How much frustration a ferromagnet on a six-coordinated tetragonal net survives, J = (−1, −0.5, J₃)

Spins 1/2 sit on an infinite six-coordinated tetragonal net. Its 3D cell has four sites (A1 to A4), and A3(1,0,0) is A3 shifted by (1,0,0) cells. Each cell's twelve bonds form three symmetry classes:
class 1, J₁ = −1: A1–A3(1,0,0), A1–A3(1,0,−1), A2–A4(0,1,0), A2–A4(0,1,1) (making chains)
class 2, J₂ = −0.5: A1–A2(0,0,−1), A1–A4(0,0,1), A2–A3(0,0,−1), A3–A4(0,0,−1) (making chains)
class 3, J₃ > 0: A1–A2, A1–A4, A2–A3, A3–A4 (making squares)
H = Σ J Sᵢ·Sⱼ counts each bond once, with ħ = 1. Bound J₃*, the largest J₃ at which the fully polarized state is a ground state.

Bounds are rounded outwards (lower ones down, upper ones up), and a tiny safety margin can shift even round values. Gaps and percentages come from the printed bounds.

Let p₁, p₂, p₃ average the singlet projector Π = 1/4 − S·S by class. A cell's energy exceeds the polarized state's by 4p₁ + 2p₂ − 4J₃p₃. Three spins obey aΠ₁₂ + bΠ₂₃ ≥ Π₁₃/(1/a + 1/b) for a, b > 0, like conductances in series. The path A1–A3(1,0,0)–A1(0,0,1)–A2 spans a class-3 bond. Sharing each ferromagnetic coupling among that path's symmetry copies gives 1/2 to each of its two class-1 bonds and 1/2 to its one class-2 bond. So J₃* ≥ 1/(2 × 2 + 2) = 1/6.

To test magnons of long wavelength, tilt the spins by small angles proportional to u = 0, 0, −1, 0 on A1, A2, A3, A4, growing by 1, 0 and 0 per cell along the axes. A bond's Π is then proportional to (Δu)², and by class Σ(Δu)² is 0, 2 × 1² = 2 and 2 × 1² = 2. So J₃* ≤ (0.5 × 2)/2 = 1/2 = 0.5.

This optimized state lies below the polarized one for J₃ over its entry, by interval arithmetic.
state | J₃* ≤
one magnon, with Bloch phases (150°, −150°, −60°) per cell | 0.201
A search for compact bound states of two, three or four magnons found none that beats one magnon.

Spread the coefficients of 4p₁ + 2p₂ − 4J₃p₃ over a cluster to make an operator W, perhaps with added terms whose weights cancel over equivalent places. If W ≥ 0, then summing its symmetry copies shows that no state lies below the polarized one, so J₃* ≥ J₃. Here are six of 50 clusters tried with tuned weights, each the best trade-off of bound and simplicity in its size range, except V, picked as a weaker contrast:
I, a square: A1, A2, A1(0,0,1), A3(1,0,0)
II, A1 with four of its six neighbours and two further sites: A1, A3(1,0,0), A3(1,0,−1), A2(0,0,−1), A4(0,0,1), A2(1,0,0), A4(1,0,−1)
III, a square with seven of its 15 neighbours: A1, A2, A1(0,0,1), A4(0,0,1), A3(1,0,0), A4, A2(0,0,1), A3, A3(0,0,1), A2(0,−1,0), A4(0,1,1)
IV, a square with nine of its 15 neighbours: A1, A2, A1(0,0,1), A4(0,0,1), A3(1,0,0), A4, A2(0,0,1), A3, A3(0,0,1), A2(0,−1,0), A4(0,1,1), A3(0,0,−1), A3(0,0,2)
V, A1 with its six neighbours and six further sites: A1, A2, A4, A3(1,0,0), A3(1,0,−1), A2(0,0,−1), A4(0,0,1), A1(0,0,1), A1(0,0,−1), A3(0,0,1), A3(0,0,−1), A2(0,−1,0), A4(0,1,0)
VI, a class-3 bond with its ten neighbours and two further sites: A1, A2, A1(0,0,1), A2(0,0,−1), A3(0,0,−1), A4(0,0,1), A3(1,0,0), A4(0,1,0), A3, A4, A3(1,0,−1), A4(0,1,1), A1(0,0,−1), A2(0,0,1)
The table has the best J₃ at which a search by Newton's method certified each, to 0.001, with the number of free weights in brackets.
cluster | sites | equal weights | tuned weights | added pair terms | added four-site terms | gap relative to 0.201 | seconds
I | 4 | 0.166 | 0.166 (1) | none free | none free | 17% | 0.2
II | 7 | 0.124 | 0.166 (1) | 0.166 (2) | none free | 17% | 0.2
III | 11 | 0.053 | 0.171 (6) | 0.171 (18) | not run | 15% | 3
IV | 13 | 0.045 | 0.172 (7) | 0.174 (22) | not run | 13% | 24
V | 13 | 0.156 | 0.166 (7) | 0.177 (21) | not run | 12% | 9
VI | 14 | 0.071 | 0.175 (9) | 0.177 (28) | not run | 12% | 23

At J₃ = 0.17, number the sites of III from 1 to 11 and share out these weights evenly:
Π, class 1, total 4: 1.84 over 1–5, 3–5; 1.1 over 2–11, 4–10; 1.06 over 6–10, 7–11
Π, class 2, total 2: 1.59 over 1–4, 2–3; 0.41 over 6–9, 7–8
Π, class 3, total −0.68: −0.32 over 1–2, 3–4; −0.23 over 1–6, 3–7; −0.14 over 2–8, 4–9; 0.01 over 6–8, 7–9
Interval Cholesky factorization proves W ≥ 0.0014 outside the polarized multiplet, where it vanishes, so J₃* ≥ 0.17. The table's 0.171 comes from a separate certificate at that J₃, with the weights tuned to seven decimals.

The best lower bound is the table's entry for V with added pair terms, whose certificate isn't printed. So 0.177 ≤ J₃* ≤ 0.201. Cluster V closes 30% of the distance from 1/6 to 0.201. No state tried beats the single magnon's 0.201, but the bounds leave room for one.